Order of two Bloch levels at Γ in an orthorhombic lattice with space group Pcca

A particle in the infinite continuum has H = −∇² + V, with

V = 5 C₁ + 4 C₂ + 3 C₃
C₁ = cos x sin y sin z
C₂ = cos 2x cos y
C₃ = sin 2x sin y cos z

The coordinates are the phases bᵢ·r of the cell's reciprocal basis, so ∇² = ∂x² + 1.5∂y² + 2∂z², with energies in units of ħ²b₁²/2m. Reciprocal vectors G = (h, j, l) have integer entries, and |G|² = h² + 1.5j² + 2l².

At Bloch vector k = (0, 0, 0), sector A is even under (x, y, z) → (−x + π, −y, z) and (x, −y, z + π), and odd under (x + π, y, −z). Sector B is even under (−x, −y, −z), and odd under (−x + π, −y, z) and (−x + π, y, z + π). Bound their lowest levels, E_A and E_B, and Δ = E_B − E_A.

Bounds are rounded outwards (lower ones down, upper ones up), and each term in a sum's upper bound is rounded up. Percentages, and bounds on Δ for this V, come from the printed numbers.

Term by term V ≥ −(5×1 + 4×1 + 3×1) = −12, and subdividing the cell proves V ≥ v = −6.41.

Sector A has symmetrized waves of kinetic energy 1, 2.5, 4.5, …, of which six are needed.

function | kinetic energy t | mean square
f₁ = sin x | 1 | 1/2
f₂ = sin x cos y | 2.5 | 1/4
f₃ = cos x sin y cos z | 4.5 | 1/8
f₄ = sin 2x sin y sin z | 7.5 | 1/8
f₅ = sin 3x cos y | 10.5 | 1/4
f₆ = cos 3x sin y cos z | 12.5 | 1/8

C₁f₁ = (1/2) f₄
C₂f₁ = −(1/2) f₂ + (1/2) f₅
C₃f₁ = (1/2) f₃ − (1/2) f₆
Vf₁ = −2 f₂ + 1.5 f₃ + 2.5 f₄ + 2 f₅ − 1.5 f₆

So f₁ has energy θ = 1, and squared couplings (after normalization) w₂ = 2²/2 = 2, w₃ = 1.5²/4 = 0.5625, w₄ = 2.5²/4 = 1.5625, w₅ = 2²/2 = 2 and w₆ = 1.5²/4 = 0.5625. W = V − v is nonnegative with mean 6.41 in f₁, so Cauchy–Schwarz gives W ≥ |Wf₁⟩⟨Wf₁|/⟨f₁, Wf₁⟩ (Aronszajn). This rank-one term lifts the lowest level of −∇² + v from −5.41 to at least E, for any E between that and the next level, −3.91, at which Σ w/(t + v − E) ≤ 6.41²/(E + 5.41) − 6.41. At E = −4.01 the left side is 2/0.1 + 0.5625/2.1 + 1.5625/5.1 + 2/8.1 + 0.5625/10.1 ≤ 20.000 + 0.268 + 0.307 + 0.247 + 0.056 = 20.878 and the right is at least 22.938, so E_A ≥ −4.01. V averages 0 in f₂, so f₁ + u f₂ has energy (1 − 2 u + 1.25 u²)/(1 + 0.5 u²), and u = 0.85 gives E_A ≤ 0.15.

Sector B starts at t = 1, 2.5, 3.5, …, of which seven are needed.

function | t | mean square
g₁ = cos x | 1 | 1/2
g₂ = cos x cos y | 2.5 | 1/4
g₃ = sin y sin z | 3.5 | 1/4
g₄ = sin x sin y cos z | 4.5 | 1/8
g₅ = cos 2x sin y sin z | 7.5 | 1/8
g₆ = cos 3x cos y | 10.5 | 1/4
g₇ = sin 3x sin y cos z | 12.5 | 1/8

C₁g₁ = (1/2) g₃ + (1/2) g₅
C₂g₁ = (1/2) g₂ + (1/2) g₆
C₃g₁ = (1/2) g₄ + (1/2) g₇
Vg₁ = 2 g₂ + 2.5 g₃ + 1.5 g₄ + 2.5 g₅ + 2 g₆ + 1.5 g₇

Here θ = 1, and w₂ = 2²/2 = 2, w₃ = 2.5²/2 = 3.125, w₄ = 1.5²/4 = 0.5625, w₅ = 2.5²/4 = 1.5625, w₆ = 2²/2 = 2 and w₇ = 1.5²/4 = 0.5625. Now W has mean 6.41, and E = −4.02 lies between −5.41 and −3.91. The sum is 2/0.11 + 3.125/1.11 + 0.5625/2.11 + 1.5625/5.11 + 2/8.11 + 0.5625/10.11 ≤ 18.182 + 2.816 + 0.267 + 0.306 + 0.247 + 0.056 = 21.874, against 6.41²/1.39 − 6.41 ≥ 23.149, so E_B ≥ −4.02. V averages 0 in g₂, so g₁ + u g₂ has energy (1 + 2 u + 1.25 u²)/(1 + 0.5 u²), and u = −0.85 gives E_B ≤ 0.15.

So far −4.17 ≤ Δ ≤ 4.16, which leaves the order open. Now let P project on a sector's n functions of least kinetic energy, listed above or not. Ritz's upper bound ignores the rest. Schur's lower bound keeps the couplings to them, but lowers V to −6.41 among them. Aronszajn's lowers W = V + 6.41 ≥ 0 to WP(PWP)⁻¹PW, and also bounds the second level, which Temple's inequality needs.

sector | n | Ritz (upper) | Schur | Aronszajn | Temple | (upper − best lower)/splitting | time
A | 1 | 1.00 | −4.36 | −4.01 | no bound | 715% | 4 ms
A | 3 | 0.06 | −1.12 | −0.94 | −18.08 | 143% | 5 ms
A | 9 | −0.13 | −0.64 | −0.58 | −1.45 | 64% | 6 ms
A | 20 | −0.353 | −0.376 | −0.375 | −0.475 | 3.1% | 7 ms
A | 44 | −0.3663 | −0.3684 | −0.3683 | −0.3868 | 0.29% | 11 ms
A | 98 | −0.367892 | −0.367906 | −0.367906 | −0.368136 | 0.0020% | 26 ms
B | 1 | 1.00 | −4.59 | −4.02 | no bound | 717% | 4 ms
B | 3 | −0.46 | −2.34 | −2.15 | no bound | 241% | 4 ms
B | 7 | −0.73 | −1.40 | −1.27 | −2.91 | 77% | 4 ms
B | 16 | −1.029 | −1.089 | −1.085 | −1.293 | 8.0% | 4 ms
B | 36 | −1.0646 | −1.0690 | −1.0688 | −1.1011 | 0.60% | 7 ms
B | 80 | −1.068083 | −1.068132 | −1.068130 | −1.068808 | 0.0067% | 17 ms
B | 177 | −1.06812574 | −1.06812585 | −1.06812586 | −1.06812826 | 1.6×10⁻⁵% | 57 ms

Hence −0.70023385 ≤ Δ ≤ −0.70021974, and B is lower. Among all the levels at this k (uncertified), E_A is band 5 and E_B is band 2.

First-order perturbation theory gives Δ = 0, missing the splitting. Second order gives 1 − 2/1.5 − 0.5625/3.5 − 1.5625/6.5 − 2/9.5 − 0.5625/11.5 ≈ −0.994 for A, which is provably too low, by about 89% of |Δ|. For B it gives 1 − 2/1.5 − 3.125/2.5 − 0.5625/3.5 − 1.5625/6.5 − 2/9.5 − 0.5625/11.5 ≈ −2.244, which is provably too low, by about 168% of |Δ|.

With λV in place of V, the two unrounded second-order sums predict Δ ≈ −1.25 λ².

λ | predicted | certified Δ
−1 | −1.25 | [−0.701, −0.700]
0.25 | −0.0781 | [−0.0714, −0.0713]
0.5 | −0.313 | [−0.240, −0.239]
1 | −1.25 | [−0.701, −0.700]
2 | −5.00 | [−1.90, −1.89]
4 | −20.0 | [−4.61, −4.60]